Handy–Bessis bounds for a planar rotor in the potential −2 cos 2φ − 10 cos 3φ

A planar rotor has H = n² + V in units of its rotational constant, with V = −2 cos 2φ − 10 cos 3φ and n = −i d/dφ on functions of period 2π. V has a local minimum of −12.0 at φ = 0; local minima of −9.07 at φ ≈ ±2.13; a local maximum of 8.00 at φ = π; local maxima of 11.1 at φ ≈ ±1.08. Bound the lowest level, E₀.

Bounds, including derived ones, are rounded outwards (lower ones down, upper ones up). Widths come from the printed numbers.

The lowest state has no node, so cₜ = ∫ψ cos tφ dφ are the moments of a positive measure. For a test function h, (H − E)h = R with
  R = −h″ + (−2 cos 2φ − 10 cos 3φ − E)h.
At E = E₀, ∫Rψ dφ = 0. Taking h = cos tφ gives
  −5cₜ₊₃ − cₜ₊₂ + [t² − E]cₜ − cₜ₋₂ − 5cₜ₋₃ = 0
With c₀ = 1, in terms of E, c₁ and c₂,
  c₃ = −0.1E − 0.2c₂
  c₄ = 0.02E − 0.2Ec₁ − 0.96c₂
  c₅ = −0.2 − 0.004E − c₁ + 0.04Ec₁ + 0.992c₂ − 0.2Ec₂
  c₆ = (−1200 − 224E + 25E² − 10Ec₁ − 698c₂ + 100Ec₂)/1250
  c₇ = (600 + 312E − 25E² − 3125c₁ − 1995Ec₁ + 125E²c₁ − 9876c₂ + 550Ec₂)/3125

Their Toeplitz matrix must be positive. Where that fails, some h has R > 0, which the integral above forbids at E₀. At E = −6,
  h = 190 − 30 cos φ + 20 cos 2φ + 130 cos 3φ + 20 cos 6φ + cos 7φ
  h″ = 30 cos φ − 80 cos 2φ − 1170 cos 3φ − 720 cos 6φ − 49 cos 7φ
  R = 470 − 410 cos φ − 30 cos 2φ − 20 cos 3φ + 105 cos 4φ − 231 cos 5φ + 190 cos 6φ + 55 cos 7φ − 20 cos 8φ − 101 cos 9φ − 5 cos 10φ
R is positive, with minimum 3.0 at φ = 0. As h > 0 too, the local energy E + R/h exceeds E, and E₀ > −6 (Barta).
At E = −5.3,
  h = 4.3 − 24 cos φ − 13 cos 2φ − 6 cos 4φ − 2 cos 5φ − cos 7φ
  h″ = 24 cos φ + 52 cos 2φ + 96 cos 4φ + 50 cos 5φ + 49 cos 7φ
  R = 35.79 − 32.2 cos φ + 6.5 cos 2φ − 17 cos 3φ + 10.2 cos 4φ + 5.4 cos 5φ + 6 cos 6φ − 22.3 cos 7φ + 10 cos 8φ + cos 9φ + 5 cos 10φ
R is positive, with minimum 0.45 at φ ≈ ±0.279. Here h changes sign at φ ≈ ±1.03. Kept only where h < 0, so that hR < 0, the test function is a trial state of energy below E, so E₀ < −5.3.
The table has the best bounds found as more moments are used, each with an exactly checked h. Diagonalization guides the search for E. The interval's width is relative to the first excitation energy, E₁ − E₀ ≈ 2.32.

moments up to | largest parity block | E₀ | width | seconds
harmonic 4 | 3 | [−11.6, 10.2] | 9.4 | 0.03
harmonic 6 | 4 | [−7.7, 0.2] | 3.4 | 0.03
harmonic 8 | 5 | [−6.4, 0.1] | 2.8 | 0.04
harmonic 10 | 6 | [−5.84, −5.37] | 0.20 | 0.04
harmonic 12 | 7 | [−5.630, −5.551] | 0.034 | 0.04
harmonic 14 | 8 | [−5.598, −5.5870] | 0.0047 | 0.05
harmonic 16 | 9 | [−5.5926, −5.5915] | 4.7×10⁻⁴ | 0.06
harmonic 20 | 11 | [−5.5920278, −5.5920213] | 2.8×10⁻⁶ | 0.1
harmonic 24 | 13 | [−5.59202455, −5.59202452] | 1.3×10⁻⁸ | 0.1

Perturbation theory about the free rotor multiplies its lowest state by 1 + h₁ + h₂ + …, with
  h₁ = (9 cos 2φ + 20 cos 3φ)/18
  h₂ = (46800 cos φ + 405 cos 4φ + 1872 cos 5φ + 2000 cos 6φ)/12960
Its energy term vanishes at order 3. Its partial sums, of the terms as rounded, compare with the best bounds on E₀ as follows.

order | energy term | sum | (sum − nearer bound)/(E₁ − E₀)
0 and 1 | 0 | 0 | 2.4
2 | −109/18 ≈ −6.056 | −6.056 | −0.20
4 | ≈ −2.722 | −8.778 | −1.4
5 | −6125/864 ≈ −7.089 | −15.867 | −4.4
6 | ≈ −7.228 | −23.095 | −7.5

Let E* be the lowest level for V = −cos 2φ − 10 cos 3φ. With test functions h,
  R = −h″ + (−cos 2φ − 10 cos 3φ − E)h
  −5cₜ₊₃ − 0.5cₜ₊₂ + [t² − E]cₜ − 0.5cₜ₋₂ − 5cₜ₋₃ = 0
  c₃ = −0.1E − 0.1c₂
  c₄ = 0.01E + 0.1c₁ − 0.2Ec₁ − 0.99c₂
  c₅ = −0.1 − 0.001E − 1.01c₁ + 0.02Ec₁ + 0.899c₂ − 0.2Ec₂
At E = −5.2,
  h = 397 − 20 cos φ + 300 cos 3φ + 40 cos 6φ + cos 7φ
  h″ = 20 cos φ − 2700 cos 3φ − 1440 cos 6φ − 49 cos 7φ
  R = 564.4 − 264 cos φ − 297 cos 2φ + 100 cos 3φ + 75 cos 4φ − 150.5 cos 5φ + 148 cos 6φ + 54.2 cos 7φ − 20 cos 8φ − 200.5 cos 9φ − 5 cos 10φ
R is positive, with minimum 4.6 at φ = 0. Also h > 0, so E* > −5.2.
At E = −4.4,
  h = 11 − 28 cos φ − 14 cos 2φ + 5 cos 3φ − 6 cos 4φ − 3 cos 5φ + cos 6φ − cos 7φ
  h″ = 28 cos φ + 56 cos 2φ − 45 cos 3φ + 96 cos 4φ + 75 cos 5φ − 36 cos 6φ + 49 cos 7φ
  R = 30.4 − 39.7 cos φ + 29.4 cos 2φ − 32.5 cos 3φ + 29.1 cos 4φ − 20.2 cos 5φ + 18.4 cos 6φ − 21.9 cos 7φ + 14.5 cos 8φ − 4.5 cos 9φ + 5 cos 10φ
R is positive, with minimum 0.94 at φ ≈ ±0.291. Here h changes sign at φ ≈ ±0.999, so E* < −4.4.
Moments up to harmonic 24 put E* in [−4.75710096, −4.75710092], and E* − E₀ in [0.83492356, 0.83492363].